Handy–Bessis bounds for the potential 1/r + 3r² + 4r⁴ inside a hard wall at r = 2 (three dimensions, ℓ = 0)

A particle in three dimensions has H = ½p² + V(r) inside a hard wall at r = 2, with V = 1/r + 3r² + 4r⁴ and ħ = m = 1. Its angular momentum is ℓ = 0. Bound the lowest level of this sector, E₀.

Bounds, including derived ones, are rounded outwards (lower ones down, upper ones up). Widths and widening factors come from the printed numbers.

The reduced radial function u obeys −0.5u″ + Uu = Eu, with U = V, and vanishes at the origin like r. The lowest state has no node, so μₜ = ∫rᵗ Gu dr, with G = r, are the moments of a positive measure. For a test function Gh, (H − E)Gh = GR with
  R = −0.5h″ − r⁻¹h′ + (4r⁴ + 3r² + r⁻¹ − E)h.
At E = E₀, ∫GRu dr = −σh(2), where σ = 0.5r |u′| at r = 2. Taking h = rᵗ gives
  4μₜ₊₄ + 3μₜ₊₂ − Eμₜ + μₜ₋₁ − 0.5t(t + 1)μₜ₋₂ + σ·2ᵗ = 0
With μ₀ = 1, in terms of E, μ₁, μ₋₁, μ₂, μ₃ and μ₄,
  σ = E − μ₋₁ − 3μ₂ − 4μ₄
  μ₅ = −0.25 − 0.5E + 0.25Eμ₁ + 0.75μ₋₁ + 1.5μ₂ − 0.75μ₃ + 2μ₄
  μ₆ = 0.75 − E − 0.25μ₁ + μ₋₁ + 3μ₂ + 0.25Eμ₂ + 3.25μ₄
  μ₇ = (3 − 26E + 24μ₁ − 3Eμ₁ + 23μ₋₁ + 74μ₂ + 9μ₃ + 4Eμ₃ + 104μ₄)/16

Their Hankel matrix must be positive, also when weighted by 2r⁻¹ − 1. For instance,
  μ₃μ₅ − μ₄² = −0.25μ₃ − 0.5Eμ₃ + 0.25Eμ₁μ₃ + 1.5μ₂μ₃ − 0.75μ₃² + 2μ₃μ₄ + 0.75μ₃μ₋₁ − μ₄² ≥ 0
Where that fails, some h has R > 0 and is not negative at a wall, which the integral above forbids at E₀. At E = 5,
  h = r² − 3r + 2.4
  h′ = 2r − 3
  h″ = 2
  R = 4r⁶ − 12r⁵ + 12.6r⁴ − 9r³ + 2.2r² + 16r − 18 + 5.4r⁻¹
R is positive for 0 < r < 2, with minimum 0.32 at r ≈ 0.631. As h > 0 too, the local energy E + R/h exceeds E, and E₀ > 5 (Barta).
At E = 7,
  h = r⁶ − 5.7r⁵ + 11.5r⁴ − 8.5r³ + 0.03r² + 0.7r + 1.296
  h′ = 6r⁵ − 28.5r⁴ + 46r³ − 25.5r² + 0.06r + 0.7
  h″ = 30r⁴ − 114r³ + 138r² − 51r + 0.06
  R = 4r¹⁰ − 22.8r⁹ + 49r⁸ − 51.1r⁷ + 27.62r⁶ + 18.2r⁵ − 101.926r⁴ + 158.6r³ − 119.822r² + 46.13r − 8.462 + 0.596r⁻¹
R is positive for 0 < r < 2, with minimum 0.0084 at r ≈ 0.646. Also h > 0, so E₀ > 7.
At E = 7.8,
  h = r⁴ − 4.4r³ + 6.4r² − 2.87r − 0.28
  h′ = 4r³ − 13.2r² + 12.8r − 2.87
  h″ = 12r² − 26.4r + 12.8
  R = 4r⁸ − 17.6r⁷ + 28.6r⁶ − 24.68r⁵ + 10.28r⁴ + 26.71r³ − 65.16r² + 55.186r − 19.886 + 2.59r⁻¹
R is positive for 0 < r < 2, with minimum 0.022 at r ≈ 0.931. Here h(2) = 0.38, and h changes sign at r ≈ 1.32. Kept only where h < 0, so that hR < 0, the test function is a trial state of energy below E, so E₀ < 7.8.
At E = 7.25,
  h = −r⁶ + 5.8r⁵ − 11.5r⁴ + 7.5r³ + 1.75r² − 1.53r − 1.364
  h′ = −6r⁵ + 29r⁴ − 46r³ + 22.5r² + 3.5r − 1.53
  h″ = −30r⁴ + 116r³ − 138r² + 45r + 3.5
  R = −4r¹⁰ + 23.2r⁹ − 49r⁸ + 47.4r⁷ − 20.25r⁶ − 26.67r⁵ + 109.969r⁴ − 157.465r³ + 105.7205r² − 32.1575r + 3.109 + 0.166r⁻¹
R is positive for 0 < r < 2, with minimum 0.0055 at r ≈ 0.911. Here h(2) = 0.176, and h changes sign at r ≈ 1.43, so E₀ < 7.25.
The table has the best bounds found as more moments are used, each with an exactly checked h. Diagonalization guides the search for E. The interval's width is relative to the first excitation energy in this sector, E₁ − E₀ ≈ 8.81.

moments up to | matrix size | E₀ | width | seconds
r⁴ | 3 | ≥ 2.9 | — | 0.03
r⁶ | 4 | ≥ 5.6 | — | 0.04
r⁸ | 5 | [6.5, 7.62] | 0.13 | 0.04
r¹⁰ | 6 | [7.04, 7.22] | 0.020 | 0.05
r¹² | 7 | [7.097, 7.125] | 0.0032 | 0.09
r¹⁴ | 8 | [7.1085, 7.1134] | 5.6×10⁻⁴ | 0.06
r¹⁶ | 9 | [7.11111, 7.11175] | 7.3×10⁻⁵ | 0.1
r²⁰ | 11 | [7.1113606, 7.1113669] | 7.2×10⁻⁷ | 0.2
r²⁴ | 13 | [7.11136352, 7.11136360] | 9.1×10⁻⁹ | 0.2

With moments up to r¹⁰: without the matrix weighted by 2r⁻¹ − 1, only E₀ ≥ 2.6 is found. Leaving out the sign of σ widens the interval to [6.91, 7.22], by a factor of 1.7.

Let E* be the lowest level for ℓ = 1. With test functions r² h, and now μₜ = ∫rᵗ r² u dr and σ = 0.5r² |u′| at r = 2,
  R = −0.5h″ − 2r⁻¹h′ + (4r⁴ + 3r² + r⁻¹ − E)h
  4μₜ₊₄ + 3μₜ₊₂ − Eμₜ + μₜ₋₁ − 0.5t(t + 3)μₜ₋₂ + σ·2ᵗ = 0
  σ = E − μ₋₁ − 3μ₂ − 4μ₄
  μ₅ = −0.25 − 0.5E + 0.25Eμ₁ + μ₋₁ + 1.5μ₂ − 0.75μ₃ + 2μ₄
  μ₆ = 1.25 − E − 0.25μ₁ + μ₋₁ + 3μ₂ + 0.25Eμ₂ + 3.25μ₄
At E = 10.2,
  h = r⁶ − 5r⁵ + 7r⁴ + 1.9r³ − 9.37r² + 1.63r + 3.42
  h′ = 6r⁵ − 25r⁴ + 28r³ + 5.7r² − 18.74r + 1.63
  h″ = 30r⁴ − 100r³ + 84r² + 11.4r − 18.74
  R = 4r¹⁰ − 20r⁹ + 31r⁸ − 7.4r⁷ − 26.68r⁶ + 64.22r⁵ − 117.83r⁴ + 92.51r³ + 9.734r² − 43.096r + 13.596 + 0.16r⁻¹
R is positive for 0 < r < 2, with minimum 0.0030 at r ≈ 0.686. Also h > 0, so E* > 10.2.
At E = 10.8,
  h = −r⁶ + 27r⁴ − 88r³ + 106r² − 42r − 3.8
  h′ = −6r⁵ + 108r³ − 264r² + 212r − 42
  h″ = −30r⁴ + 324r² − 528r + 212
  R = −4r¹⁰ + 105r⁸ − 352r⁷ + 515.8r⁶ − 433r⁵ + 38.2r⁴ + 851.4r³ − 1622.2r² + 1351.6r − 530.96 + 80.2r⁻¹
R is positive for 0 < r < 2, with minimum 0.039 at r ≈ 1.01. Here h(2) = 0.2, and h changes sign at r ≈ 1.50, so E* < 10.8.
Moments up to r²⁴ put E* in [10.48165251, 10.48165263], and E* − E₀ in [3.37028891, 3.37028911].